Weighted cluster bounds for the Hubbard model with exchange on the star lattice at n = 3/2

Spin-½ electrons move on an infinite two-dimensional lattice with sites A, B, C, D, E and F in each cell. Each cell's bonds, with the far end's cell offset in brackets, are of two types:
  α (in triangles): A–B, A–C, B–C, D–E, D–F, E–F
  β (between triangles): A–D, E–B(1,0), F–C(0,1)
Each site has three bonds.

  H = Σ_bonds [−t T_ij + J S_i·S_j] + Σ_sites U d_i,

with T_ij = Σ_σ (c†_iσ c_jσ + h.c.), n_i = n_i↑ + n_i↓, d_i = n_i↑ n_i↓ and S_i the spin at i. Here t = 1, J = −1 and U = 4. There are n = 3/2 electrons per site, or 9 per cell, and e is the ground-state energy per site. How well do clusters of 2 to 8 sites bound e from below?

Bounds are rounded outwards (lower ones down, upper ones up), and levels are rounded down unless marked “about”. Unless stated otherwise, gaps and percentages come from the printed numbers.

Single bonds. Sharing each site's terms equally among its bonds writes H − μ Σ n_i, with μ = 4, as a sum of two-site operators h.
  α, 6 per cell: h = −T_12 − S_1·S_2 + (4/3)(d_1 + d_2) − (4/3)(n_1 + n_2). Its covalent and even ionic singlets form [[−23/12, −2], [−2, −4/3]]. With N = 0 to 4 electrons the lowest levels are 0, −7/3, −1.625 − (1/24)√2353 ≥ −3.6462, −11/3 and −8/3.
  β, 3 per cell: the same h as α.
A cell has ⟨Σ n_i⟩ = 9, so e ≥ [6 × (−3.6667) + 3 × (−3.6667) + 4 × 9]/6 ≥ 0.4999.

Upper bounds come from trial states. Uncorrelated sites, filled at random so as to minimize just the on-site terms, have energy 2. A Hartree–Fock state (local spins up to 0.25, a net spin of 0.25 per site) gives e ≤ 1.1888. Separate strips holding 17/18 of the bonds, in matrix-product states of bond dimension 20, give e ≤ 1.2306. A gap is the distance from a lower bound to 1.1888, relative to the energy 2 − 1.1888 = 0.8112 gained over the uncorrelated sites.

Anderson's clusters. Averaging a ground state over the lattice's symmetries keeps its energy and gives equivalent terms equal means. All sites are equivalent. So if a cluster operator h has the same total coefficient, for each type of term, as one cell of H − μ Σ n_i, then 6e − 9μ = ⟨h⟩, which is at least the lowest level λ of h over all sectors of particle number and Sᶻ. Each bound has its own best μ, and a cluster's means refer to a mixture of the lowest states of h with the right density. The table gives the lower bound on e when each total is shared equally, and when the shares are optimized. Sites are named by position, so B10 is site B of cell (1,0).
row | sites | shape | bonds | largest sector | equal weights | optimized | gap | seconds
(a) | A00 B00 D00 | path | 1α 1β | 9 | 0.7091 | 0.7782 | 51% | <0.1
(b) | A00 B00 C00 D00 | triangle, one dangling site | 3α 1β | 36 | 0.9811 | 1.1010 | 11% | 0.2
(c) | A00 D00 E00 F00 C01 | triangle, two dangling sites | 3α 2β | 100 | 1.0408 | 1.1135 | 9.3% | 0.2
(d) | A00 B00 C00 D00 E00 F00 | two triangles | 6α 1β | 400 | 1.0500 | 1.1440 | 5.5% | 0.5
(e) | A00 D00 E00 F00 C01 B10 | triangle, three dangling sites | 3α 3β | 400 | 1.0639 | 1.1135 | 9.3% | 0.3
(f) | A00 B00 C00 D00 E00 F00 C01 | two triangles, one dangling site | 6α 2β | 1225 | 1.0683 | 1.1485 | 5.0% | 3
(g) | A00 B00 C00 D00 E00 F00 C01 B10 | two triangles, two dangling sites | 6α 3β | 4900 | 1.0556 | 1.1504 | 4.7% | 7
With equal weights (g) loses to some smaller cluster. Optimized, (b) with 4 sites beats every equal-weight row.

Number the sites as listed, from 1. Row (a) has bonds α 12, β 13. Its optimized weights, at μ = 5.16, round to
  h = −6 T_12 − 3 T_13 − 6 S_1·S_2 − 3 S_1·S_3 + 13.68 d_1 + 5.01 d_2 + 5.31 d_3 − 17.28 n_1 − 7.81 n_2 − 5.87 n_3.
With 0, 1, 2, … electrons the lowest levels are about 0.00, −20.68, −32.61, −38.36, −41.769, −41.772, −37.92. The proved minimum gives e ≥ [−41.7720 + 5.16 × 9]/6 = 0.7780. A separate certificate, not shown, has less rounded coefficients, and its own minimum over all particle numbers gives 0.7782.

Row (c) has bonds α 23 24 34, β 12 45. Its optimized weights, at μ = 4.5, round to
  h = −3.43(T_23 + T_34)/2 − 2.57 T_24 − 3(T_12 + T_45)/2 − 3.56(S_2·S_3 + S_3·S_4)/2 − 2.44 S_2·S_4 − 3(S_1·S_2 + S_4·S_5)/2 + 10.74(d_1 + d_5)/2 + 13.16(d_2 + d_4)/2 + 0.1 d_3 − 10.11(n_1 + n_5)/2 − 15.55(n_2 + n_4)/2 − 1.34 n_3.
The levels are about 0.00, −11.30, −19.63, −25.16, −29.73, −32.43, −33.63, −33.816, −33.822, −32.44, −30.00. The proved minimum gives e ≥ [−33.8219 + 4.5 × 9]/6 ≥ 1.1130. A separate certificate with less rounded coefficients gives 1.1135.

Row (d) has bonds α 12 13 23 45 46 56, β 14. Its optimized weights, at μ = 4.7, round to
  h = −4.95(T_12 + T_13 + T_45 + T_46)/4 − 1.05(T_23 + T_56)/2 − 3 T_14 − 6.4(S_1·S_2 + S_1·S_3 + S_4·S_5 + S_4·S_6)/4 + 0.4(S_2·S_3 + S_5·S_6)/2 − 3 S_1·S_4 + 24.99(d_1 + d_4)/2 − 0.99(d_2 + d_3 + d_5 + d_6)/4 − 26.66(n_1 + n_4)/2 − 1.54(n_2 + n_3 + n_5 + n_6)/4.
The levels are about 0.00, −16.53, −27.89, −32.27, −34.05, −34.86, −35.445, −35.436, −35.440, −35.437, −35.431, −35.32, −32.40. The proved minimum gives e ≥ [−35.4447 + 4.7 × 9]/6 ≥ 1.1425. A separate certificate with less rounded coefficients gives 1.1440.

Row (g) has bonds α 12 13 23 45 46 56, β 14 58 67. In its certificate, at μ = 4.66, h is the sum over rows of the coefficient times the average of the operators.
operators | equal share | mean at equal shares (uncertified) | optimized coefficient, rounded
T_ij on α bonds, total −6:
  T_12, T_13 | 1/3 | 0.58 | −2.11
  T_23 | 1/6 | 0.73 | −0.43
  T_45, T_46 | 1/3 | 0.59 | −2.72
  T_56 | 1/6 | 0.38 | −0.74
T_ij on β bonds, total −3:
  T_14 | 1/3 | 0.83 | −2.47
  T_58, T_67 | 2/3 | 0.71 | −0.53
d_i, total 24:
  d_1 | 1/8 | 0.39 | 10.06
  d_2, d_3 | 1/4 | 0.37 | −1.03
  d_4 | 1/8 | 0.52 | 10.23
  d_5, d_6 | 1/4 | 0.44 | 3.32
  d_7, d_8 | 1/4 | 0.77 | 1.42
S_i·S_j on α bonds, total −6:
  S_1·S_2, S_1·S_3 | 1/3 | 0.06 | −3.08
  S_2·S_3 | 1/6 | 0.07 | −0.25
  S_4·S_5, S_4·S_6 | 1/3 | 0.01 | −3.08
  S_5·S_6 | 1/6 | 0.07 | 0.41
S_i·S_j on β bonds, total −3:
  S_1·S_4 | 1/3 | −0.12 | −2.37
  S_5·S_8, S_6·S_7 | 2/3 | −0.003 | −0.63
n_i, total −27.96:
  n_1 | 1/8 | 1.37 | −10.83
  n_2, n_3 | 1/4 | 1.37 | −0.21
  n_4 | 1/8 | 1.49 | −11.12
  n_5, n_6 | 1/4 | 1.44 | −4.51
  n_7, n_8 | 1/4 | 1.77 | −1.29
The levels are about 0.00, −13.71, −23.21, −27.88, −30.70, −32.45, −33.41, −34.06, −34.57, −34.96, −35.032, −35.035, −35.040, −35.039, −34.85, −34.37, −31.92. The proved minimum gives e ≥ [−35.0396 + 4.66 × 9]/6 ≥ 1.1500. A separate certificate with less rounded coefficients gives 1.1504. Equal weights let ⟨n_7⟩ exceed ⟨n_2⟩ by 0.40, and the optimum brings both to about 1.50.

Reweighting (g) gains 0.0948, or 71% of its gap at equal weights. By the unrounded bounds of separate runs, reweighting only d_i gives 58% of that gain, only n_i gives 57%, only T_ij gives 30% and only S_i·S_j gives 14%. Reweighting all but d_i gives 83%, all but n_i gives 80%, all but T_ij gives 67% and all but S_i·S_j gives 93%.

The gap 0.0384 of (g) splits among the terms of H by the difference of their uncertified means:
term | coefficient per site | mean in the bound | in the best trial state | part of the gap
T_ij on α bonds | −1 | 0.44977 | 0.42808 | 0.0217
T_ij on β bonds | −0.5 | 0.79129 | 0.62618 | 0.0826
d_i | 4 | 0.50611 | 0.50000 | −0.0244
S_i·S_j on α bonds | −1 | 0.03654 | 0.05105 | −0.0145
S_i·S_j on β bonds | −0.5 | −0.01604 | 0.03799 | −0.0270

Result: 1.1504 ≤ e ≤ 1.1888, a gap of 4.7%. The lower bound comes from the separate certificate for row (g).